Counting the levels of a Coulomb-plus-logarithmic potential for strangeonium

In the continuum in three dimensions, H = −2∇² + V(r), in GeV and GeV⁻¹, for two quarks of mass 0.5, with V(r) = −0.1/r + 0.6 ln r. For E = 2.1, 1.9 and 1.7, limit the number N(ℓ) of levels below E with angular momentum ℓ, and the total Σ(2ℓ + 1)N(ℓ).

Limits and their constants are rounded outwards to the digits shown (lower ones down, upper ones up), before being turned into whole counts. The tables' limits and the percentages come from the printed numbers.

In t = ln r, N(ℓ) counts the levels of −d²/dt² − q below −λ², where λ = ℓ + ½ and q = r²(E − V)/2. At E = 2.1, q = 0.05r(1 + 21r − 6r ln r), which peaks at r ≈ 20 and vanishes at 33.3. As q ≤ 61.53 ≤ 8.5², only ℓ ≤ 7 can count (Hardy). Each nodal interval needs its own share of ∫q₊^p dt, where q₊ = max(q, 0) (Bargmann for p = 1, otherwise Glaser–Martin–Grosse–Thirring):
∫q₊ dt ≈ 83.907, times 1/2, gives N ≤ 41.96/λ
∫q₊² dt ≈ 3504.8, times 3/16, gives N ≤ 657.2/λ³
∫q₊⁴ dt ≈ 9186200, times 945/8192, gives N ≤ 1060000/λ⁷
∫√q₊ dt ≈ 16.358, times 2/π, gives N ≤ 10.42, as V is monotonic (Calogero–Cohn)
Solvable wells in t, with y ∝ r^b, give both limits. Morse's c + A(2y − y²) has ⌈(√A − √(λ² − c))/|b| − ½⌉ levels. Pöschl and Teller's c + Ay/(1 + y)² has ⌈(√(A + b²/4) − 2√(λ² − c))/b − ½⌉ levels. A negative count means none. Interval arithmetic proves:
(a) Aimed at ℓ = 5, y = (r/20)^(5/4) allows q ≥ −20.6 + 82(2y − y²), so N ≥ ⌈6.744 − 4√(λ² + 20.6)/5⌉.
(b) Aimed at ℓ = 0, y = (r/20)^(3/2) allows q ≥ −0.33 + 61(2y − y²), so N ≥ ⌈4.706 − 2√(λ² + 0.33)/3⌉.
(c) Aimed at ℓ = 5, y = (r/18)⁴ allows q ≤ 21.27 + 196y/(1 + y)², so N ≤ ⌈3.036 − √(λ² − 21.27)/2⌉ for λ² > 21.27.
(d) Aimed at ℓ = 0, y = r/19 allows q ≤ 63(2y − y²), so N ≤ ⌈7.438 − λ⌉.
The table has the three integral limits that depend on λ, which are to be rounded down, and the lettered ones, which are to be rounded up. Then come the range that all the limits prove, Calogero and Cohn's included, and the true N from a validated node count.
ℓ | p=1 | p=2 | p=4 | (a) | (b) | (c) | (d) | proved | N
0 | 83.92 | 5260 | 136000000 | 3.09 | 4.19 | none | 6.94 | 5–7 | 5
1 | 27.98 | 195 | 62100 | 2.91 | 3.63 | none | 5.94 | 4–6 | 4
2 | 16.8 | 42.1 | 1740 | 2.59 | 2.99 | none | 4.94 | 3–5 | 4
3 | 11.99 | 15.4 | 165 | 2.15 | 2.34 | none | 3.94 | 3–4 | 3
4 | 9.33 | 7.22 | 28.4 | 1.63 | 1.68 | none | 2.94 | 2–3 | 2
5 | 7.63 | 3.96 | 6.97 | 1.03 | 1.01 | 1.54 | 1.94 | 2 | 2
6 | 6.46 | 2.40 | 2.17 | 0.40 | 0.35 | 0.75 | 0.94 | 1 | 1
7 | 5.60 | 1.56 | 0.80 | −0.27 | −0.31 | 0.08 | −0.06 | 0 | 0
The total, 111, is bracketed by 5 + 12 + 15 + 21 + 18 + 22 + 13 = 106 and 7 + 18 + 25 + 28 + 27 + 22 + 13 = 140. For ℓ ≤ 7, Bargmann alone allows 632, and all the integrals 282. Numerically, as λ rises from ½, N drops at λ ≈ 1.16, 2.73, 4.24, 5.70 and 7.14. These have Σλ ≈ 20.97 and Σλ³ ≈ 647.3, which are 50% and 98% of their Lieb–Thirring limits, 41.96 and 657.2.

At E = 1.9, q = 0.05r(1 + 19r − 6r ln r), which peaks at r ≈ 14 and vanishes at 23.9. As q ≤ 31.8 ≤ 6.5², only ℓ ≤ 5 can count. The integrals are about 43.418, 936.81, 655600 and 11.796, so N ≤ 21.71/λ, 175.7/λ³, 75630/λ⁷ and 7.51.
(a) Aimed at ℓ = 4, y = (r/14)^(5/4) allows q ≥ −7.99 + 39(2y − y²), so N ≥ ⌈4.495 − 4√(λ² + 7.99)/5⌉.
(b) Aimed at ℓ = 0, y = (r/15)^(3/2) allows q ≥ −0.06 + 30(2y − y²), so N ≥ ⌈3.151 − 2√(λ² + 0.06)/3⌉.
(c) Aimed at ℓ = 4, y = (r/14)³ allows q ≤ 9.22 + 92y/(1 + y)², so N ≤ ⌈2.737 − 2√(λ² − 9.22)/3⌉ for λ² > 9.22.
(d) Aimed at ℓ = 0, y = r/14 allows q ≤ 32(2y − y²), so N ≤ ⌈5.157 − λ⌉.
ℓ | p=1 | p=2 | p=4 | (a) | (b) | (c) | (d) | proved | N
0 | 43.5 | 1410 | 9690000 | 2.19 | 2.77 | none | 4.66 | 3–5 | 3
1 | 14.5 | 52.1 | 4430 | 1.93 | 2.13 | none | 3.66 | 3–4 | 3
2 | 8.69 | 11.3 | 124 | 1.47 | 1.47 | none | 2.66 | 2–3 | 2
3 | 6.21 | 4.10 | 11.8 | 0.89 | 0.81 | 1.58 | 1.66 | 1–2 | 1
4 | 4.83 | 1.93 | 2.03 | 0.24 | 0.14 | 0.53 | 0.66 | 1 | 1
5 | 3.95 | 1.06 | 0.50 | −0.46 | −0.52 | −0.32 | −0.34 | 0 | 0
The total, 38, is bracketed by 3 + 9 + 10 + 7 + 9 = 38 and 5 + 12 + 15 + 14 + 9 = 55.

At E = 1.7, q = 0.05r(1 + 17r − 6r ln r), which peaks at r ≈ 10 and vanishes at 17.2. As q ≤ 16.47 ≤ 4.5², only ℓ ≤ 3 can count. The integrals are about 22.534, 251.76, 47277 and 8.5251, so N ≤ 11.27/λ, 47.21/λ³, 5454/λ⁷ and 5.43.
(a) Aimed at ℓ = 2, y = (r/10)^(5/4) allows q ≥ −4.03 + 20(2y − y²), so N ≥ ⌈3.077 − 4√(λ² + 4.03)/5⌉.
(b) Aimed at ℓ = 0, y = (r/10)^(3/2) allows q ≥ −0.1 + 16(2y − y²), so N ≥ ⌈13/6 − 2√(λ² + 0.1)/3⌉.
(c) Aimed at ℓ = 2, y = (r/9.1)³ allows q ≤ 3 + 60y/(1 + y)², so N ≤ ⌈2.130 − 2√(λ² − 3)/3⌉ for λ² > 3.
(d) Aimed at ℓ = 0, y = r/9.6 allows q ≤ 17(2y − y²), so N ≤ ⌈3.624 − λ⌉.
ℓ | p=1 | p=2 | p=4 | (a) | (b) | (c) | (d) | proved | N
0 | 22.6 | 378 | 699000 | 1.42 | 1.77 | none | 3.13 | 2–4 | 2
1 | 7.52 | 13.99 | 320 | 1.07 | 1.14 | none | 2.13 | 2–3 | 2
2 | 4.51 | 3.03 | 8.94 | 0.51 | 0.48 | 0.93 | 1.13 | 1 | 1
3 | 3.22 | 1.11 | 0.85 | −0.16 | −0.18 | 0.11 | 0.13 | 0 | 0
The total, 13, is bracketed by 2 + 6 + 5 = 13 and 4 + 9 + 5 = 18.